Ground-state bootstrap of coupled anharmonic modes

On the whole of ℝ², with ħ = 1, H = ½(p_x² + p_y²) + V and
  V = x⁴ + 0.1y⁴ − 0.5xy² − 0.1xy³.
Bound the ground energy E₀ on both sides.

Bounds, including derived ones, are rounded outwards (lower ones down, upper ones up). Widths and growth factors come from the printed numbers.

The partial derivatives of V are
  V_x = 4x³ − 0.1y³ − 0.5y²
  V_y = −0.3xy² + 0.4y³ − xy
Stationarity, ⟨[H, O]⟩ = 0, gives
  O = xp_x: ⟨p_x²⟩ = 4⟨x⁴⟩ − 0.1⟨xy³⟩ − 0.5⟨xy²⟩
  O = yp_y: ⟨p_y²⟩ = −0.3⟨xy³⟩ + 0.4⟨y⁴⟩ − ⟨xy²⟩
  O = p_x: 4⟨x³⟩ − 0.1⟨y³⟩ − 0.5⟨y²⟩ = 0
  O = p_y: −0.3⟨xy²⟩ + 0.4⟨y³⟩ − ⟨xy⟩ = 0
So E₀ = ⟨ε⟩, with ε = 3x⁴ − 0.3xy³ + 0.3y⁴ − 1.25xy².

Every state has ⟨O†O⟩ ≥ 0, and the ground state also has ⟨O†[H, O]⟩ ≥ 0, as O cannot lower its energy. For O = ∂_x + W, with a polynomial W, these are ⟨P⟩ ≥ 0 and ⟨N⟩ ≥ 0, where
  P = xV_x + W² − W_x, N = ½V_xx − 2WV_x + 0.5|∇W|², and likewise in the other variables.

From below:
  O = ∂_x + 0.13 + 1.2x − 0.05y + 0.32x² + 0.2xy − 0.4y²: P₁ = 4.1024x⁴ + 0.128x³y − 0.216x²y² − 0.26xy³ + 0.16y⁴ + 0.768x³ + 0.448x²y − 1.48xy² + 0.04y³ + 1.5232x² − 0.068xy − 0.1015y² − 0.328x − 0.213y − 1.1831
  O = ∂_y + 0.14 − 0.03x + 0.5y − 0.43x² + 0.01xy − 0.02y²: P₂ = 0.1849x⁴ − 0.0086x³y + 0.0173x²y² − 0.3004xy³ + 0.4004y⁴ + 0.0258x³ − 0.4306x²y − 0.9888xy² − 0.02y³ − 0.1195x² − 0.0272xy + 0.2444y² − 0.0184x + 0.18y − 0.4804
  ε − 0.5P₁ − 0.5P₂ = 0.85635x⁴ − 0.0597x³y + 0.09935x²y² − 0.0198xy³ + 0.0198y⁴ − 0.3969x³ − 0.0087x²y − 0.0156xy² − 0.01y³ − 0.70185x² + 0.0476xy − 0.07145y² + 0.1732x + 0.0165y + 0.83175
This equals 0.64 + vᵀGv, where the positive pivots of G's Gaussian elimination show that it is a sum of squares:
  v = (y², xy, x², y, x, 1), G = [0.0198, −0.0099, 0.046, −0.005, −0.01, −0.037; −0.0099, 0.00735, −0.02985, 0.0022, 0.0056, 0.021; 0.046, −0.02985, 0.85635, −0.00995, −0.19845, −0.38; −0.005, 0.0022, −0.00995, 0.00255, 0.0028, 0.00825; −0.01, 0.0056, −0.19845, 0.0028, 0.05815, 0.0866; −0.037, 0.021, −0.38, 0.00825, 0.0866, 0.19175], pivots ≈ 0.020, 0.0024, 0.73, 0.0012, 0.011, 0.0070
Hence E₀ ≥ 0.64.

From above:
  O = ∂_x + 3.2x: N₃ = −25.6x⁴ + 0.64xy³ + 3.2xy² + 6x² + 5.12
  O = ∂_y + 1.6y: N₄ = 0.96xy³ − 1.28y⁴ + 3.2xy² − 0.3xy + 0.6y² − 0.5x + 1.28
  −ε − 0.14N₃ − 0.26N₄ − 0.02V_x = 0.584x⁴ − 0.0392xy³ + 0.0328y⁴ − 0.08x³ − 0.03xy² + 0.002y³ − 0.84x² + 0.078xy − 0.146y² + 0.13x − 1.0496
This equals −1.6 + vᵀGv:
  v = (y², xy, x², y, x, 1), G = [0.0328, −0.0196, −0.009, 0.001, −0.013, −0.075; −0.0196, 0.018, 0, −0.002, 0.0056, 0.044; −0.009, 0, 0.584, −0.0056, −0.04, −0.43; 0.001, −0.002, −0.0056, 0.004, −0.005, 0; −0.013, 0.0056, −0.04, −0.005, 0.02, 0.065; −0.075, 0.044, −0.43, 0, 0.065, 0.5504], pivots ≈ 0.033, 0.0063, 0.58, 0.0036, 0.0018, 0.0079
Hence E₀ ≤ 1.6.

Give weight 1 to x and y and weight 2 to each momentum. Both conditions, for all O up to a total weight, and stationarity, for products of two such O, form a semidefinite program in the moments. Its least and greatest ⟨H⟩ bound E₀, and its duals are checked exactly. The width between the bounds is relative to the zero-point energy, E₀ − min V ≈ 1.24.

constraints | free moments | lower | upper | width | seconds
⟨V⟩ with position moments only | 14 | −0.3063 | none | — | 0.02
weight 2, without ⟨O†[H, O]⟩ ≥ 0 | 11 | 0.65 | none | — | 0.02
weight 2 (8 operators) | 17 | 0.65 | 1.50 | 0.69 | 0.04
weight 3 (16 operators) | 35 | 0.9306 | 0.995 | 0.052 | 0.1
weight 4 (30 operators) | 52 | 0.937055 | 0.9385 | 0.0012 | 0.4
weight 5 (50 operators) | 85 | 0.93711544 | 0.9371197 | 3.4×10⁻⁶ | 2
weight 6 (80 operators) | 115 | 0.93711559 | 0.93711563 | 3.2×10⁻⁸ | 10

Trial states give E₀ ≤ 0.961 (Hartree product) and E₀ ≤ 0.93711561 (44 oscillator states a variable). The bootstrap's upper bound passes the first at weight 4.

With constraints left out at weight 4, each bound's distance from the opposite end of the best interval, [0.93711559, 0.93711561], grows by the factor in brackets:

restriction | lower | upper
no product of two momenta | 0.93673 (×6.4) | 0.9390 (×1.4)
no O above weight 2 mixes variables | 0.9350 (×35) | 0.960 (×17)
⟨O†O⟩ only to weight 3 | 0.9339 (×53) | 0.963 (×19)
no O of weight 4 acts on x | 0.9338 (×55) | 0.972 (×25)
no O of weight 4 acts on y | 0.9348 (×38) | 0.963 (×19)

The same constraints bound other means. The further columns are uncertified.

mean of | certified at weight 4 | a loose optimum at weight 2, without ⟨O†[H, O]⟩ ≥ 0 | Hartree product state
x | [0.1269, 0.1287] | 0.12 | 0.11
y | [0.1256, 0.1302] | 0.13 | 0.033
x² | [0.3091, 0.3107] | 0.41 | 0.30
y² | [0.7479, 0.7551] | 1.05 | 0.66
xy | [0.0687, 0.0712] | 0.12 | 0.0037
x⁴ | [0.25564, 0.25661] | 0.19 | 0.24
p_x² | [0.9088, 0.9103] | 0.65 | 0.90

The covariance of x and y is in [0.0519, 0.0553], so they are correlated. The variance of x is at least 0.292, so the dipole sum rule makes its polarizability at least 4 × 0.292² ≥ 0.341. The harmonic approximation min V + ½Σω, with min V ≈ −0.306 and ω ≈ 0.99, 2.96, gives 1.669, which is provably too high.